A particle in a dodecomino

A · B ·
C D E ·
F G H ·
I J K L

A to L are unit squares. Bound the lowest eigenvalue λ of the continuum −∇² in the lettered region, with ψ = 0 on its walls. How is the kinetic energy shared between the directions?

Bounds, including the ranges in percent, are rounded outwards (lower ones down, upper ones up). Gaps and those ranges come from the printed bounds.

Enlarging the region lowers λ, so the enclosing 4×4 box gives λ ≥ π²(1/16 + 1/16) ≥ 1.233. Rounding it into a disc of the same area 12 also lowers it (Faber–Krahn), so λ ≥ 2.4048²π/12 ≥ 1.514. Along a wall-to-wall chord of length ℓ, the kinetic energy is at least π²/ℓ² per unit probability. Summed over the axis-parallel chords through a point, 1/ℓ² is 1/16 + 1/16 = 1/8 in I and K; 1/16 + 1/9 = 25/144 in C, E, F, H and J; 1/9 + 1/9 = 2/9 in D and G; 1/16 + 1 = 17/16 in A, B and L. So λ ≥ π²/8 ≥ 1.233.

The inscribed 3×3 rectangle CDEFGHIJK gives λ ≤ 2π²/9 ≤ 2.194. A better trial state mixes the normalized ground states of four rectangles, each extended by zero: u₁ on CDEFGHIJK (3×3, level 2.194), u₂ on ACFI (1×4, level 10.49), u₃ on BEHK (1×4, level 10.49) and u₄ on IJKL (4×1, level 10.49). Where they overlap, (∫uᵢuⱼ, ∫∇uᵢ·∇uⱼ) is (0.319, 0.547) for u₁u₂, u₁u₃ and u₁u₄; (0.0576, 0.0712) for u₂u₄; (0.139, 0.172) for u₃u₄. These are rounded to the safe side, and ψ = 50u₁ + u₂ + u₃ + u₄ has ∫ψ² ≥ 2599.0932 and ∫|∇ψ|² ≤ 5681.0564, so λ ≤ 2.186.

Hersch's method gives each shared edge its own number p, and adds p∫ψ² over that edge to the energy on one side and −p∫ψ² on the other, which changes nothing in total. Each square then separates into intervals with these Robin coefficients at their ends (∞ at walls), and λ is at least the lowest square's level. The table gives each interval's two coefficients and its ground state, with rounded constants and coordinates measured within the square, and adds up the exact levels, each rounded down.

square | x ends: ground state | y ends: ground state | level ≥
A | (∞, ∞): sin(πx) | (−2.81, ∞): sinh(2.79(1−y)) | 9.869 − 7.778 = 2.091
B | (∞, ∞): sin(πx) | (−2.81, ∞): sinh(2.79(1−y)) | 9.869 − 7.778 = 2.091
C | (∞, −0.39): sin(1.27x) | (−0.52, 2.81): sin(0.681(1−y) + 0.24) | 1.622 + 0.463 = 2.085
D | (0.39, 0.38): cos(0.850x − 0.43) | (−0.49, ∞): sin(1.18(1−y)) | 0.723 + 1.382 = 2.105
E | (−0.38, ∞): sin(1.28(1−x)) | (−0.53, 2.81): sin(0.666(1−y) + 0.23) | 1.645 + 0.443 = 2.088
F | (∞, −0.63): sin(1.02x) | (0.64, 0.52): cos(1.03y − 0.56) | 1.031 + 1.053 = 2.084
G | (0.63, 0.55): cos(1.04x − 0.55) | (0.62, 0.49): cos(1.01y − 0.55) | 1.071 + 1.011 = 2.082
H | (−0.55, ∞): sin(1.11(1−x)) | (0.39, 0.53): cos(0.922y − 0.40) | 1.234 + 0.849 = 2.083
I | (∞, −0.61): sin(1.04x) | (∞, −0.64): sin(1.00y) | 1.082 + 1.005 = 2.087
J | (0.61, 0.52): cos(1.01x − 0.54) | (∞, −0.62): sin(1.03y) | 1.029 + 1.057 = 2.086
K | (−0.52, 2.81): sin(0.681(1−x) + 0.24) | (∞, −0.39): sin(1.27y) | 0.463 + 1.622 = 2.085
L | (−2.81, ∞): sinh(2.79(1−x)) | (∞, ∞): sin(πy) | −7.778 + 9.869 = 2.091

Hence λ ≥ 2.082, set by G. Subdividing tightens this. Each row below uses the optimal p on its grid for the lower bound, and Rayleigh–Ritz with piecewise biquadratic functions for the upper one. Graded parts grow as 1:3:5:… from both ends.

parts per side | numbers p | functions | lower | upper | gap/upper | time
1 | 15 | 31 | 2.087 | 2.145 | 2.7% | 5 ms
2 equal | 78 | 157 | 2.103 | 2.134 | 1.5% | 10 ms
4 equal | 348 | 697 | 2.116 | 2.131 | 0.70% | 30 ms
8 equal | 1464 | 2929 | 2.1232 | 2.1294 | 0.29% | 0.1 s
8 graded | 1464 | 2929 | 2.1259 | 2.1289 | 0.14% | 0.1 s
16 graded | 6000 | 12001 | 2.12793 | 2.12876 | 0.039% | 0.8 s

The certificate's 2.082 closes 92% of the gap between Faber–Krahn's 1.514 and the upper bound 2.12876.

Let T be the ground state's kinetic energy along the x axis. Multiplying that term by t is the same as dividing lengths along the axis by √t, and the new level is at most 2.12876 + (t − 1)T.

t | lower | upper | hence
0.25 | 1.2749 | 1.2765 | T ≤ 1.14
0.64 | 1.7314 | 1.7328 | T ≤ 1.11
0.81 | 1.9197 | 1.9212 | T ≤ 1.11
1.21 | 2.3544 | 2.3560 | T ≥ 1.07
1.44 | 2.6009 | 2.6026 | T ≥ 1.07
4 | 5.2588 | 5.2628 | T ≥ 1.04

With 2.12793 ≤ λ ≤ 2.12876, T is 50% to 53% of λ along x (the best trial state has 51.1%).